Two-electron density-matrix bounds for H₂BF⁺ with B–H at 2.6 Å, (9e, 9o)

The model geometry is planar C2v, with these bond lengths in Å: B–F 1.24; each B–H 1.29. Angle: H1–B–H2 90°. From there B–H1 and B–H2 are set to 2.6 Å, the pieces moving rigidly. H is the Coulomb Hamiltonian of 9 electrons in the 9 natural orbitals of a ²B₂ CASSCF/cc-pVDZ solution, with 3 inner orbitals (3 a₁) kept full. This finite model is defined by its integrals in double precision, and its lower bounds say nothing about the continuum.

Orbitals (C2v labels; main atomic weights; outer means beyond the valence shells):
1 (a₁): σ(B–F); F 2p 76%, B 2s 10%
2 (b₂): F 2p
3 (b₁): F 2pπ
4 (a₁): σ(B–H); B 2s 41%, H 1s 36%
5 (b₂): nonbonding; H 1s 95%
6 (a₁): σ*(B–H); H 1s 62%, B 2s 26%
7 (b₁), 8 (b₂): partly outer F p
9 (a₁): σ*(B–F); B 2p 33%, B 2s 13%, non-valence 35%

The determinant Φ with occupations |222210000⟩ and unpaired spins up lies at −124.6449 hartree. E is H's lowest doublet eigenvalue, in millihartree (mEh) from there, and −E will be called the correlation energy. How closely does each positivity condition bound E, and what does it forbid?

Energy bounds are rounded outwards (lower ones down, upper ones up). The gaps and percentages that follow come from the printed numbers, and are rounded down where marked ≥.

⟨H⟩ is linear in the one- and two-electron density matrices (the moments), so its minimum under conditions that every state obeys is a lower bound, here certified in interval arithmetic. The minimizing moments are called the optimum. With annihilators a, occupations n = a†a and their total N, ⟨B†B⟩ ≥ 0 for any linear combination B of monomials aa (D), a†a† (Q) or a†a (G). For aaa (T1) or a†aa (T2), the three-electron terms cancel in ⟨B†B + BB†⟩ ≥ 0. With S_z = S = 1/2, the sum rules are ⟨X(N↑ − 5)⟩ = ⟨X(N↓ − 4)⟩ = ⟨XS₊⟩ = 0 for X = 1 or a†a. They fix 10 ↑↑, 20 ↑↓ and 6 ↓↓ electron pairs, and 6, 20 and 10 hole pairs. The 1,367 distinct moments fill blocks of these sizes.
operators | A₁ | A₂ | B₁ | B₂
D, Q, ΔS_z = 0 | 29 | 12 | 16 | 24
D, Q, ΔS_z = ±1 | 10 | 6 | 8 | 12
G, ΔS_z = 0 | 58 | 24 | 32 | 48
G, ΔS_z = ±1 | 29 | 12 | 16 | 24
T1, ΔS_z = ±1/2 | 92 | 72 | 70 | 90
T1, ΔS_z = ±3/2 | 20 | 24 | 18 | 22
T2, ΔS_z = ±1/2 | 312 | 216 | 228 | 297
T2, ΔS_z = ±3/2 | 92 | 72 | 70 | 90

H couples Φ by V = 160 mEh to a function with occupations |222111000⟩ that lies Δ = 314 above it, so those two alone reach about Δ/2 − √(V² + Δ²/4) = −67. Full CI (2,252 ²B₂ functions) gives a state Ψ with the leading weights |222210000⟩ 0.681, |222111000⟩ 0.167, |222012000⟩ 0.117, |211210110⟩ 0.0053, |121210101⟩ 0.0039, |112210011⟩ 0.0039 and occupations 1.980, 1.975, 1.975, 1.584, 1.000, 0.416, 0.025, 0.024, 0.020. Ψ proves E ≤ −231.469 and is numerically exact, so a lower bound's gap to that is its own slack. Among cheaper upper bounds, CISD (129 functions) gives −199, CISDT (553 functions) gives −215.9 and CISDTQ (1,317 functions) gives −230.07, with excitations counted by orbital occupations.

In the ladder, Pauli caps each spin orbital at one electron. An eigenvalue is the least value of a condition's mean square over B with coefficients of norm 1, and the last column has those below −10⁻⁵ of the next two conditions, at each optimum.
conditions | E ≥ | gap | gap over −E | seconds | eigenvalues
D | −6890 | 6658.531 | 2877% | 0.9 | Q −3.5, G −16
D+Pauli | −6245 | 6013.531 | 2598% | 1 | Q −1.0, G −6.6
DQ | −1284 | 1052.531 | 455% | 0.8 | G −1.7, T1 −0.46
DG | −244.08 | 12.611 | 5.4% | 1.3 | Q −0.030, T1 −0.028
DQG | −239.70 | 8.231 | 3.6% | 1.3 | T1 −0.0076, T2 −0.012
DQG+T1 | −234.80 | 3.331 | 1.4% | 2.6 | T2 −0.0014
DQG+T2 | −231.900 | 0.431 | 0.19% | 19 | T1 −0.00002
DQG+T1+T2 | −231.898 | 0.429 | 0.19% | 21 | –

D alone lets orbital 4 [σ(B–H)] hold 4.15 electrons, and Pauli closes 9.7% of the D gap.

The D+Pauli optimum violates Q, for example on orbital 5 [nonbonding]. For B = a†₅↑a†₅↓, B†B = (1−n₅↑)(1−n₅↓) = 1 − n₅↑ − n₅↓ + n₅↑n₅↓ has the rounded mean 0.000 in Ψ, but −0.987 in that optimum. In all, Q closes 82% of the D+Pauli gap. Imposing this inequality alone gives E ≥ −6214, or 0.6% of the gain from Q.

The DQ optimum violates G, for example on orbitals 1 [σ(B–F)] and 5 [nonbonding]. For B = a†₁↑a₅↓, B†B = (1−n₁↑)n₅↓ = n₅↓ − n₁↑n₅↓ has the mean 0.001 in Ψ, but −0.294 in that optimum. In all, G closes 99.2% of the DQ gap. Imposing this inequality alone gains next to nothing. All of G on these 2 orbitals gains next to nothing.

The DG optimum violates Q, for example on orbitals 2 [F 2p] and 3 [F 2pπ]. Take B₁ = a†₂↑a†₂↓ and B₂ = a†₃↑a†₃↓.
rounded mean of | Ψ | DG
B₁†B₁ = (1−n₂↑)(1−n₂↓) = 1 − n₂↑ − n₂↓ + n₂↑n₂↓ | 0.005 | 0.001
B₂†B₂ = (1−n₃↑)(1−n₃↓) = 1 − n₃↑ − n₃↓ + n₃↑n₃↓ | 0.005 | 0.000
B₁†B₂ = a₂↓a₂↑a†₃↑a†₃↓ = a†₃↑a†₃↓a₂↓a₂↑ | 0.001 | −0.007
In the last column B₂ has a mean square of about zero, which by Cauchy–Schwarz leaves no room for such a cross term. For B = B₁ + B₂, ⟨B†B⟩ = 0.001 + 0.000 − 2×0.007 = −0.013, against 0.012 in Ψ. In all, Q closes 35% of the DG gap. Imposing this 2×2 block alone gives E ≥ −243.76, or 7.3% of the gain from Q. All of Q on these 2 orbitals gives E ≥ −243.76, or 7.3% of that gain.

The DQG optimum violates T1, for example on orbitals 1 [σ(B–F)], 4 [σ(B–H)] and 9 [σ*(B–F)]. For B = a₉↓a₄↓a₁↓ (braces are anticommutators), {B†, B} = n₁↓n₄↓n₉↓ + (1−n₁↓)(1−n₄↓)(1−n₉↓) = 1 − n₁↓ − n₄↓ − n₉↓ + n₁↓n₄↓ + n₁↓n₉↓ + n₄↓n₉↓ has the mean 0.001 in Ψ, but −0.003 in that optimum. In all, T1 closes 60% of the DQG gap. Imposing this inequality alone gives E ≥ −239.68, or 0.4% of the gain from T1. All of T1 on these 3 orbitals gives E ≥ −239.64, or 1.2% of that gain.

T2 closes 95% of the DQG gap. Its eigenvalue −0.012 at that optimum belongs to B = 0.39 n₄↓a₄↑ + 0.30 a†₄↓a₆↓a₄↑ − 0.25 a†₆↓a₆↑a₄↓ + 0.23 a†₄↓a₆↓a₆↑ + 0.21 n₄↓a₆↑ + …

The DQG+T1 optimum violates T2, for example on orbitals 1 [σ(B–F)], 3 [F 2pπ], 4 [σ(B–H)], 6 [σ*(B–H)], 7, 8 [partly outer F p] and 9 [σ*(B–F)]. Take B₁ = a†₆↓a₇↑a₄↑, B₂ = a†₉↓a₇↑a₁↑, B₃ = a†₈↓a₈↑a₃↑ and B₄ = a†₇↓a₇↑a₃↑, with {B₁†, B₃} = {B₂†, B₃} = 0.
rounded mean of | Ψ | DQG+T1
{B₁†, B₁} = n₄↑(1−n₆↓)n₇↑ + (1−n₄↑)n₆↓(1−n₇↑) = n₆↓ − n₄↑n₆↓ + n₄↑n₇↑ − n₆↓n₇↑ | 0.128932 | 0.127673
{B₂†, B₂} = n₁↑n₇↑(1−n₉↓) + (1−n₁↑)(1−n₇↑)n₉↓ | 0.012464 | 0.013336
{B₃†, B₃} = n₃↑n₈↑(1−n₈↓) + (1−n₃↑)(1−n₈↑)n₈↓ | 0.008000 | 0.008530
{B₄†, B₄} = n₃↑n₇↑(1−n₇↓) + (1−n₃↑)(1−n₇↑)n₇↓ | 0.000778 | 0.000741
{B₁†, B₂} = −[n₇↑ + (1−n₇↑)]a†₄↑a†₉↓a₆↓a₁↑ = −a†₄↑a†₉↓a₆↓a₁↑ | 0.001288 | 0.003581
{B₁†, B₄} = −[n₇↑ + (1−n₇↑)]a†₄↑a†₇↓a₆↓a₃↑ = −a†₄↑a†₇↓a₆↓a₃↑ | 0.003486 | 0.005602
{B₂†, B₄} = −[n₇↑ + (1−n₇↑)]a†₁↑a†₇↓a₉↓a₃↑ = −a†₁↑a†₇↓a₉↓a₃↑ | −0.001801 | −0.002020
{B₃†, B₄} = [n₃↑ + (1−n₃↑)]a†₇↓a†₈↑a₈↓a₇↑ = a†₇↓a†₈↑a₈↓a₇↑ | −0.001090 | −0.001250
For B = B₁ − 3B₂ − 3B₃ − 18B₄, the last column gives ⟨B†B + BB†⟩ = 0.127673 + 9×0.013336 + 9×0.008530 + 324×0.000741 − 6×0.003581 − 36×0.005602 − 108×0.002020 − 108×0.001250 = −0.011767, against 0.119728 in Ψ. In all, T2 closes 87% of the DQG+T1 gap. Imposing this 4×4 block alone gains next to nothing. All of T2 on these 7 orbitals gives E ≥ −234.61, or 6.5% of the gain from T2.

The optima's moments, here and above, are uncertified. In this selection, n with no arrow counts both spins, and S is an orbital's spin.
rounded mean of | Ψ | DQG+T1+T2 | DQG+T1 | DQG | DQ
n₁ | 1.980 | 1.979 | 1.978 | 1.977 | 1.545
n₂ | 1.975 | 1.975 | 1.974 | 1.970 | 1.511
n₃ | 1.975 | 1.975 | 1.974 | 1.970 | 1.519
n₄ | 1.584 | 1.584 | 1.585 | 1.589 | 1.030
n₅ | 1.000 | 1.000 | 1.000 | 1.000 | 1.000
n₆ | 0.416 | 0.417 | 0.416 | 0.417 | 1.021
n₇ | 0.025 | 0.025 | 0.026 | 0.028 | 0.438
n₈ | 0.024 | 0.025 | 0.026 | 0.027 | 0.480
n₉ | 0.020 | 0.020 | 0.021 | 0.022 | 0.454
a†₆↑a†₆↓a₄↓a₄↑ | −0.291 | −0.291 | −0.290 | −0.286 | −0.018
a†₇↑a†₇↓a₃↓a₃↑ | −0.068 | −0.068 | −0.070 | −0.071 | −0.208
a†₈↑a†₈↓a₂↓a₂↑ | −0.067 | −0.068 | −0.069 | −0.071 | −0.190
S₄·S₅ | −0.086 | −0.086 | −0.086 | −0.083 | 0.018
S₅·S₆ | −0.086 | −0.086 | −0.086 | −0.085 | 0.008

So −231.898 ≤ E ≤ −231.469. CISD provably holds at least 199/239.70 ≥ 83.0% of the correlation energy by DQG, and 199/231.898 ≥ 85.8% by DQG+T1+T2.